Gap at charge neutrality of a Dirac cone in an oblique superlattice with plane group p2

In the infinite plane, H = σ·p + U + mσz with p = −i∇ and

U = 0.3 C₁
m = 0.3 − 0.1 C₂
C₁ = cos x
C₂ = cos y

The coordinates are the phases of the reciprocal basis vectors b₁ and b₂, the second anticlockwise of the first, and energies are in units of ħ|b₁| times the cone's velocity. Reciprocal vectors G = (h, j) have integer entries, and |G|² = h² + 0.5hj + 2j². Number the bands in order as …, −1, 1, …, continuing from the bare cones. Bound Δ = min E₁(k) − max E₋₁(k). Γ is the point k = 0.

Bounds, including those on ‖W‖ and |k| below, are rounded outwards (lower ones down, upper ones up). Percentages and bounds on Δ come from the printed numbers.

Term-by-term estimates bound the two entries of W = U + mσz: −0.1 ≤ 0.3 + 0.3 C₁ − 0.1 C₂ ≤ 0.7 and −0.7 ≤ −0.3 + 0.3 C₁ + 0.1 C₂ ≤ 0.1. So ‖W‖ ≤ 0.7.

H has no lowest level, so a truncated matrix A gives no bound by itself. In the window |E| < 0.83, and for |k| ≤ 0.804, an omitted wave keeps a margin d = |G| − 0.804 − 0.7 − 0.83. If every d is positive, the omitted block of H − E has an inverse between ±1/d, even while W is being switched on. So by the Schur complement, with N states kept, bands −1 and 1 lie between levels N/2 and N/2 + 1 of A − R and the same levels of A + R, where R = Σ W|p⟩⟨p|W/d over the omitted states. A bound counts only if it falls inside the window. Where a coarse search puts the edges:

states | least d | E₋₁ at (0, 0), in A | certified | E₁ at (0, 0), in A | certified
22 | (√5 − 0.804) − 1.53 ≈ −0.10 | −0.2726 | no bound | 0.2726 | no bound
46 | (√10 − 0.804) − 1.53 ≈ 0.83 | −0.27257 | [−0.27257, −0.27256] | 0.27257 | [0.27256, 0.27257]

The lattice's symmetries, with the spin turned to match, leave 1/2 of the zone, a polygon with corners (4/31, −16/31), (−4/31, 16/31), (19/31, −14/31), (12/31, 14/31) and (12/31, −17/31).

k | bare cones | E₋₁ | E₁
(0, 0) | 0, 0 | [−0.273, −0.272] | [0.272, 0.273]
(1/2, 0) | −0.50, 0.50 | [−0.500, −0.499] | [0.499, 0.500]
(0, 1/2) | −0.71, 0.71 | [−0.659, −0.658] | [0.658, 0.659]
(1/2, −1/2) | −0.79, 0.79 | [−0.718, −0.717] | [0.717, 0.718]
(4/31, −16/31) | −0.72, 0.72 | [−0.667, −0.666] | [0.666, 0.667]
(19/31, −14/31) | −0.80, 0.80 | [−0.702, −0.701] | [0.701, 0.702]

A is affine in k. On a triangle, the top Ritz value of A + R in the centre's states up to band −1 is convex, and so greatest at a corner. Six triangles give E₋₁ ≤ −0.170:

corners | top Ritz value there
(0, 0), (−4/31, 16/31), (6/31, 7/31) | −0.170, −0.622, −0.428
(4/31, −16/31), (0, 0), (12/31, 14/31) | −0.262, −0.232, −0.344
(4/31, −16/31), (19/31, −14/31), (8/31, −1/31) | −0.608, −0.668, −0.258
(4/31, −16/31), (19/31, −14/31), (12/31, −17/31) | −0.634, −0.674, −0.700
(6/31, 7/31), (−4/31, 16/31), (12/31, 14/31) | −0.435, −0.614, −0.672
(8/31, −1/31), (19/31, −14/31), (12/31, 14/31) | −0.353, −0.430, −0.400

For E₁, add to A − R a large multiple of the projector on the centre's states up to band −1. By its rank, the least eigenvalue is still at most the level that bounds E₁. That is concave, and so least at a corner. Six triangles give E₁ ≥ 0.169:

corners | least eigenvalue there
(0, 0), (−4/31, 16/31), (6/31, 7/31) | 0.169, 0.621, 0.427
(4/31, −16/31), (0, 0), (12/31, 14/31) | 0.256, 0.232, 0.338
(4/31, −16/31), (19/31, −14/31), (8/31, −1/31) | 0.606, 0.667, 0.256
(4/31, −16/31), (19/31, −14/31), (12/31, −17/31) | 0.633, 0.673, 0.700
(6/31, 7/31), (−4/31, 16/31), (12/31, 14/31) | 0.434, 0.613, 0.672
(8/31, −1/31), (19/31, −14/31), (12/31, 14/31) | 0.353, 0.425, 0.395

Conversely, E₋₁ ≥ −0.2725667 at Γ and E₁ ≤ 0.2725667 there too, so Δ ≤ 0.5451334. The slack is the distance to that, as a share of its size. Now bisect the worst cell repeatedly, each half keeping its parent's bound if that is better.

triangles | max E₋₁ ≤ | min E₁ ≥ | Δ ≥ | slack | time
6 + 6 | −0.170 | 0.169 | 0.339 | 38% | 49 ms
24 + 24 | −0.260 | 0.260 | 0.520 | 4.6% | 0.2 s
100 + 100 | −0.2725662 | 0.2725662 | 0.5451324 | 0.00018% | 1.1 s

So 0.5451324 ≤ Δ ≤ 0.5451334. Discarding the cells whose bounds rule them out puts the maximum within 0.001 of Γ and the minimum within 0.001 of Γ, up to symmetry.